Local energies of the spin-1 XXZ bond-alternating chain

Each cell n ∈ ℤ has spins aₙ and bₙ of length 1 (ħ = 1), and

H = Σₙ [aˣₙbˣₙ + aʸₙbʸₙ − 0.5 aᶻₙbᶻₙ + 0.5 (bˣₙaˣₙ₊₁ + bʸₙaʸₙ₊₁) − 0.25 bᶻₙaᶻₙ₊₁].

Bound the ground-state energy per cell, e, by Barta's inequality with Jastrow functions.

Bounds are rounded outwards (lower ones down, upper ones and ⟨H⟩ up), but a fraction's decimal after ≈ is rounded to the nearest. Gaps come from the printed bounds.

Turning every aₙ by π about z leaves no positive off-diagonal element. The ground state is then nonnegative, so for any ψ > 0, e is an average of the local energy Hψ/ψ per cell over configurations, and at least its minimum. For spins of length s and z component m, put ψ = φ Π √binomial(2s, s + m). A step from m to m ± 1 then contributes s ∓ m in place of a square root. A pattern lists the sites in the order a₁, b₁, a₂, … and repeats. In patterns, +, 0 and − are m = 1, 0 and −1.

For φ = 1 the local energy is −0.75 on ++, −1.5 on +0, −2.25 on +−, −1.125 on +++0, −1.875 on +0+− and −1.75 on +−00, and a search of all patterns finds nothing lower than −2.25.

For φ = Πₙ u^((aᶻₙ)² + (bᶻₙ)²), lowering aᶻₙ and raising bᶻₙ multiplies φ by u^(−2aᶻₙ + 2bᶻₙ + 2); lowering bᶻₙ and raising aᶻₙ₊₁, by u^(−2bᶻₙ + 2aᶻₙ₊₁ + 2) (with the values before the move).

pattern | local energy | at u = 12/11
++ | −0.75 | −0.7500
+0 | −1.5 | −1.5000
+− | 0.75 − 3u⁻² | −1.7708
00 | −1.5u² | −1.7851
+−00 | −0.25 − u⁻² − 0.5u² | −1.6853

Each piece of the local energy depends on at most two consecutive spins, so a configuration is a path through overlapping words, and the lowest is a cycle. The table shows a few, including the lowest from a search of them all, the pattern 00, so e ≥ −216/121 ≈ −1.7851.

A matrix-product state of bond dimension 32 gives e ≤ −1.571. Each row below optimizes one factor for every product of z components of its type and of even degree. Distances count places in the order above. The factors printed above were simplified, so a row of the same type can do better. A gap is the distance to −1.571 as a fraction of |e| ≈ 1.571.

products | factors | e ≥ | gap | some lowest patterns | ⟨H⟩ in ψ | time
one site | 2 | −1.780 | 13% | 00, −+ | −1.489 | 0.01 s
pairs, distance ≤ 1 | 4 | −1.657 | 5.5% | +−, 00, −+ | −1.523 | 0.01 s
pairs, distance ≤ 2 | 6 | −1.633 | 3.9% | +−, 00, −+ | −1.537 | 0.02 s
pairs, distance ≤ 3 | 8 | −1.609 | 2.4% | 00, +−−+, +−+−−+ | −1.554 | 0.1 s
degree ≤ 4, distance ≤ 1 | 6 | −1.657 | 5.5% | +−, 00, +−00 | −1.511 | 0.03 s
degree ≤ 4, distance ≤ 2 | 16 | −1.623 | 3.3% | +−, 00, ++−− | −1.532 | 0.05 s

So local energies and that state give −1.609 ≤ e ≤ −1.571. The lower bound comes from the optimized factors of the row “pairs, distance ≤ 3”, by a separate certificate that is not printed. For comparison, locally translation-invariant density matrices on six spins give e ≥ −1.595 (1 s), a gap of 0.024, which is 1.6 times narrower than the 0.038 of local energies. Altogether, with those density matrices, −1.595 ≤ e ≤ −1.571.